Exactly solvable pieces for the SU(3) Heisenberg model on a 1/3-depleted triangular lattice, J = (1, 1/2, 1, 3/4)

SU(3) spins, each with three colours, sit on an infinite triangular lattice with 1/3 of its sites removed. Its 2D cell has four sites (A, B, C1, C2), and C2(−1,−1) is C2 shifted by (−1,−1) cells. Each cell's seven bonds form four symmetry classes:
class 1, J₁ = 1: A–C1, A–C2 (making three-site paths)
class 2, J₂ = 1/2: C1–C2(−1,−1) (making dimers)
class 3, J₃ = 1: A–B, A–B(1,0) (making chains)
class 4, J₄ = 3/4: B–C1, B–C2(−1,0) (making three-site paths)
H = Σ J Pᵢⱼ counts each bond once, and Pᵢⱼ swaps two sites' colours. Bound the ground-state energy per site, e.

Decimal bounds are rounded outwards (lower ones down, upper ones up). Gaps and percentages come from the printed numbers.

Let pₖ be the mean of ⟨P⟩ over class k. The classes have 1/2, 1/4, 1/2 and 1/2 bonds per site, so e = (1/2)p₁ + (1/8)p₂ + (1/2)p₃ + (3/8)p₄. An operator inequality on a small piece, averaged over its symmetry copies, constrains p₁, p₂, p₃ and p₄ in any state. Minimizing e under such constraints gives a lower bound. A piece's sites are numbered as listed. The sum C of all swaps within a set equals Σ (column − row) over the boxes of its Young diagram, which has at most three rows, and subsets' diagrams combine by the Littlewood–Richardson rule. Diagrams are given by row lengths, in the order of the C terms.

Single bonds allow −1 ≤ p₁, p₂, p₃, p₄ ≤ 1, so e ≥ −3/2, with the optimum p = (−1, −1, −1, −1).

Stars.
(a) On the three-arm star {B, A, C1, C2(−1,0)}, P₁₂+P₁₃+P₁₄ = C(1…4) − C(2…4) has minimum −2, at [2,1,1] [2,1] (C = −2, 0), and next −1, at [3,1] [3] (C = 2, 3). Its bonds 1–2 (class 3) and 1–3, 1–4 (class 4) give p₃ + 2p₄ ≥ −2, which the last optimum's −3 violates.
(b) The three-arm star {C1, A, B, C2(−1,−1)} has the levels of (a). Its bonds 1–2 (class 1), 1–4 (class 2) and 1–3 (class 4) give p₁ + p₂ + p₄ ≥ −2, which the last optimum's −3 violates.
(c) On the four-arm star {A, B, C1, C2, B(1,0)}, P₁₂+P₁₃+P₁₄+P₁₅ = C(1…5) − C(2…5) has minimum −2, at [2,2,1] [2,2] (C = −2, 0) and [3,1,1] [3,1] (C = 0, 2), and next −1, at [4,1] [4] (C = 5, 6). Its bonds 1–3, 1–4 (class 1) and 1–2, 1–5 (class 3) give 2p₁ + 2p₃ ≥ −2, which the last optimum's −4 violates.
By (a), (b) and (c), e = (1/8)(p₃ + 2p₄) + (1/8)(p₁ + p₂ + p₄) + (3/16)(2p₁ + 2p₃) ≥ −1/4 − 1/4 − 3/8 = −7/8, now at p = (−1, 0, 0, −1).

Simplices gain nothing, as p = (−1, 0, 0, −1) still satisfies the one inequality kept for these pieces: p₁ + p₃ + p₄ ≥ −3, from equal weights on the triangle {A, B, C1}.

Pieces with weighted inner bonds.
(d) On the triangle {C1, A, B}, 2(P₁₂+P₁₃) − P₂₃ = 2C(1…3) − 3C(2,3) has minimum −3, at [1³] [1,1] (C = −3, −1) and [2,1] [2] (C = 0, 1), and next 3, for example at [2,1] [1,1] (C = 0, −1). Its bonds 1–2 (class 1), 2–3 (class 3) and 1–3 (class 4), counted with their weights, give 2p₁ − p₃ + 2p₄ ≥ −3, which the last optimum's −4 violates.
The new optimum also rests on a piece of an earlier kind.
(e) The four-arm star {B, A, C1, A(−1,0), C2(−1,0)} has the levels of (c). Its bonds 1–2, 1–4 (class 3) and 1–3, 1–5 (class 4) give 2p₃ + 2p₄ ≥ −2, which the last optimum's −2 just meets.
By (b), (c), (e) and (d), e = (1/8)(p₁ + p₂ + p₄) + (13/80)(2p₁ + 2p₃) + (1/10)(2p₃ + 2p₄) + (1/40)(2p₁ − p₃ + 2p₄) ≥ −1/4 − 13/40 − 1/5 − 3/40 = −17/20, now at p = (−4/5, −2/5, −1/5, −4/5).

Trial states give upper bounds.
A group of n sites, antisymmetrized in n colours, has P = −1 inside. Between groups of n and m sites with s colours in common, ⟨P⟩ = s/(nm).
Colour {A, C2} with 1,2 and {B, C1} with 1,3, and repeat in every cell. Then p₁ = (−1 + 1/4)/2 = −3/8, p₂ = 1/4, p₃ = 1/4 and p₄ = (−1 + 1/4)/2 = −3/8, so e ≤ −11/64 < −0.1718.
Colour {A, C1, C2} with 1,2,3, {B, A(−1,0), C2(−1,0)} with 1,2,3, {A(0,1), B(0,1), C1(0,1)} with 1,2,3 and {C2(0,1), B(1,1), C1(1,1)} with 1,2,3, and repeat by (2,1) and (1,−1). Then p₁ = (4 × (−1) + 2 × 1/3)/6 = −5/9, p₂ = 1/3, p₃ = (2 × (−1) + 4 × 1/3)/6 = −1/9 and p₄ = (4 × (−1) + 2 × 1/3)/6 = −5/9, so e ≤ −1/2 = −0.5.
Random colours have e = 1/2, and the second state gains 1 on that.

Each row keeps the pieces above it, except in the last column. Gaps run from the exact fractions above to the −1/2 of the second state, relative to that gain.
pieces added | inequalities kept for these pieces (the strongest for each left side) | e ≥ | gap | e ≥ from these and single bonds
single bonds | 8 | −1.5000 | 100% | −1.5000
stars | 13 | −0.8750 | 38% | −0.8750
simplices | 1 | −0.8750 | 38% | −1.5000
pieces with weighted inner bonds | 11 | −0.8500 | 35% | −1.5000
Of the inequalities kept in all rows together, 19 aren't printed above, as no bound in the table needs them.

So −0.8500 ≤ e ≤ −0.5000. The second state leaves slack 11/9 in (b), 2/3 in (c), 2/3 in (e) and 8/9 in (d). Multiplied by 1/8, 13/80, 1/10 and 1/40, that is 44%, 31%, 19% and 6% of the gap of 7/20. With e ≤ −1/2, single bonds and the lettered inequalities force p₁ ≤ 0.250; p₃ ≤ 0.400; p₄ ≤ 0.334.

With unweighted pieces alone, the bound depends on the number of colours as follows:
colours | inequalities that decide | e ≥
2 | p₂ ≥ −1 (bond); 2p₁ + 2p₃ ≥ −1 (four-arm star); p₁ + p₃ + p₄ ≥ 0 (triangle) | −3/16
3 | p₃ + 2p₄ ≥ −2 (three-arm star); p₁ + p₂ + p₄ ≥ −2 (three-arm star); 2p₁ + 2p₃ ≥ −2 (four-arm star) | −7/8
4 | p₂ ≥ −1 (bond); p₄ ≥ −1 (bond); 2p₁ + 2p₃ ≥ −3 (four-arm star) | −5/4
5, 6 or 8 | p₁ ≥ −1 (bond); p₂ ≥ −1 (bond); p₃ ≥ −1 (bond); p₄ ≥ −1 (bond) | −3/2